An image state outside a metal in a pressing field and a parallel magnetic field

The image charge is 1, so v = 0.25/z. In atomic units H = −½ d²/dz² + V on the continuum z > 0, with a hard wall at 0 and V = −v + 0.001z + 0.000002z², for B = 0.002 and an orbit centred on the wall. Enclose E, the second level.

Bounds are rounded outwards (lower ones down, upper ones up), and coefficients so as to lower each tangent and raise the parabola. Gaps and percentages come from the printed numbers.

Since V ≥ −0.25/z, the Coulomb level with one node, n = 2, gives E ≥ −0.25²/(2·2²) = −1/128. V is convex in 1/z, so it lies above its tangent at z = 11, 0.02272 − 0.3764/z. Hence E ≥ 0.02272 − 0.3764²/(2·2²) ≥ 0.00501. V is concave in z², so it lies below the parabola −0.01023 + 0.00004655z² that touches at z = 19. Its frequency is ω = √0.0000931, so E ≤ −0.01023 + 3.5ω ≤ 0.02355.

Some values, each from the unrounded v:
z | V | tangent | parabola
0.5 | −0.499 | −0.730 | −0.0102
2 | −0.123 | −0.165 | −0.0100
4 | −0.0585 | −0.0714 | −0.00949
8 | −0.0231 | −0.0243 | −0.00725
10 | −0.0148 | −0.0149 | −0.00558
20 | 0.00830 | 0.00390 | 0.00839
40 | 0.0370 | 0.0133 | 0.0643
80 | 0.0897 | 0.0180 | 0.288

Temple's E ≥ ⟨H⟩ − variance/(ρ − ⟨H⟩) needs a floor ρ under all but two levels. The tangent at z = 16, with n = 3, gives 0.03353 − 0.5224²/(2·3²) ≥ 0.01836. Counting nodes in a staircase below V gives ρ = 0.028.

Lehmann's and Ritz's bounds from z (1 + (α − 0.25)z)exp(−αz), with a geometric sequence of α chosen afresh in each row. The moments (uncertified) are Ritz's, and the variance is that of the mixture with the highest Temple bound. Gaps are relative to the last ⟨v⟩.
functions | first α | ratio | ⟨z⟩ | ⟨v⟩ | variance | lower | upper | gap/⟨v⟩ | seconds, given the α
2 | 0.2 | 1.3 | 17.2 | 0.0233 | 1.2e-5 | 0.01081 | 0.01155 | 0.028 | 0.02
3 | 0.24 | 1.2 | 15.1 | 0.0263 | 4.1e-6 | 0.01082 | 0.01101 | 0.0073 | 0.02
4 | 0.2 | 1.2 | 15.2 | 0.0262 | 7.4e-6 | 0.01090 | 0.01101 | 0.0042 | 0.03
6 | 0.2 | 1.2 | 15.3 | 0.0261 | 6.9e-8 | 0.0109631 | 0.0109645 | 5.4e-5 | 0.04
9 | 0.08 | 1.2 | 15.3 | 0.0261 | 1.5e-8 | 0.01096358 | 0.01096400 | 1.6e-5 | 0.05
13 | 0.1 | 1.2 | 15.3 | 0.0261 | 5.3e-11 | 0.0109639140 | 0.0109639169 | 1.1e-7 | 0.07

So 0.0109639140 ≤ E ≤ 0.0109639169. Half of the variance comes from z < 29 with two functions, and from z < 23 with 13. Relative to ⟨v⟩, the earlier lower bounds fall short of the best upper one by 72% (Coulomb) and 23% (tangent).

Varying the pressing field:
the pressing field | tangent | parabola | lower | upper
0.00035 | −0.00254 | 0.0098 | 0.000232 | 0.000233
0.0007 | 0.00165 | 0.01758 | 0.006230 | 0.006231
0.001 | 0.00501 | 0.02355 | 0.010963 | 0.010964
0.0014 | 0.00917 | 0.03086 | 0.016866 | 0.016868
0.0028 | 0.02218 | 0.05296 | 0.035224 | 0.035227